Closed-walk bounds for the Kitaev model on a 2/5-depleted square lattice, K = (3, 3, 2, 3)

Spins 1/2, with their three Pauli matrices Γ, sit on an infinite square lattice with 2/5 of its sites removed. Its 2D cell has six sites (A1, A2, B1, B2, C, D), and C(1,−1) is C shifted by (1,−1) cells. Each cell's seven bonds form four symmetry classes:
class 1, K₁ = 3: A1–A2 (making dimers)
class 2, K₂ = 3: A1–B1, A2–B2 (making dimers)
class 3, K₃ = 2: B1–C, B2–C(1,−1) (making three-site paths)
class 4, K₄ = 3: A1–D(−1,0), A2–D (making three-site paths)
A site uses a different Γ for each of its bonds in H = Σ K ΓᵢΓⱼ. Bound the ground-state energy per site, e, without assuming a flux sector.

Bounds are rounded outwards (lower ones down, upper ones up). Gaps come from the printed bounds.

Kitaev's mapping turns H into free Majorana fermions with conserved bond signs uᵢⱼ = −uⱼᵢ = ±1. For the best signs, e = −⟨|ε|⟩/2, averaged over the eigenvalues ε of Mᵢⱼ = iKuᵢⱼ. Row sums show |ε| ≤ 9. The moments μₙ = ⟨εⁿ⟩ count closed walks, and odd loops cancel against their reverses. Let w₁ be the mean product of iu around these loops, from −1 (π flux) to 1:
w₁: A1–A2–D–A1(1,0)–B1(1,0)–C(1,0)–B2(0,1)–A2(0,1)–A1(0,1)–D(−1,1)–A2(−1,1)–B2(−1,1)–C–B1, one 14-site loop a cell
With ΣK² = 27 at A1, 13 at B1, 8 at C and 18 at D,
  μ₂ = 53/3
  μ₄ = 1747/3
  μ₆ = 68579/3
  μ₈ = 2887903/3
  μ₁₀ = 125982548/3
  μ₁₂ = 5614263631/3
  μ₁₄ = 253862248679/3 + 4408992w₁
  μ₁₆ = 11602702148743/3 + 806215680w₁
  μ₁₈ = 534694747986305/3 + 89758259136w₁

Cauchy–Schwarz gives e ≥ −√μ₂/2 ≥ −2.1016. An even polynomial that touches t = |ε| from above at 5/2 and 13/2 uses more:
  1643525 + 386364t² − 7248t⁴ + 64t⁶ − 1516320t = (2t − 5)²(2t − 13)²(389 + 72t + 4t²) ≥ 0.
Averaging gives 1516320⟨|ε|⟩ ≤ 17134667/3 for any flux. So e ≥ −17134667/9097920 > −1.8834.

For a trial sector, take u = 1 along each bond as listed. Then w₁ = 1, and this sector has μ₄ = 1747/3 and μ₆ = 68579/3. Hölder's inequality gives e ≤ −√(μ₂³/μ₄)/2 ≤ −1.5385, and polynomials under |ε| of degree 8, 12, 16, 20 and 60 give −1.7153, −1.7595, −1.7816, −1.7940 and −1.8099. An uncertified band sum is −1.8122.

Any even polynomial above |ε| on [0, 9] bounds e from below once every loop is given its worst flux. A linear program picks one of each degree, and Sturm's theorem checks it. The last two columns describe the uncertified optimum, and unlike the others use that two loops' signs can fix a third's.
degree | loop types | e ≥ | relative gap to −1.8099 | touches at t | w₁
2 | 0 | −2.1016 | 16% | 4.2 | –
4 | 0 | −1.9989 | 10% | 3.7, 9.0 | –
6 | 0 | −1.8828 | 4.0% | 2.4, 6.4 | –
8 | 0 | −1.8718 | 3.4% | 2.3, 6.2, 9.0 | –
10 | 0 | −1.8457 | 2.0% | 1.8, 4.6, 6.7 | –
12 | 0 | −1.8415 | 1.7% | 1.7, 4.4, 6.7, 9.0 | –
14 | 1 | −1.8301 | 1.1% | 1.3, 3.6, 5.8, 6.9 | 1
16 | 1 | −1.8287 | 1.0% | 1.3, 3.5, 5.7, 6.8, 9.0 | 1
18 | 1 | −1.8252 | 0.85% | 1.1, 3.2, 4.8, 6.2, 6.9 | 1
20 | 2 | −1.8245 | 0.81% | 1.1, 3.1, 4.6, 6.1, 6.9, 9.0 | 1

The best lower bound is the table's entry for degree 20, from a separate polynomial that isn't printed. So −1.8245 ≤ e ≤ −1.8099. The 0.0146 between the bounds is too wide for this energy argument to fix the sign of w₁.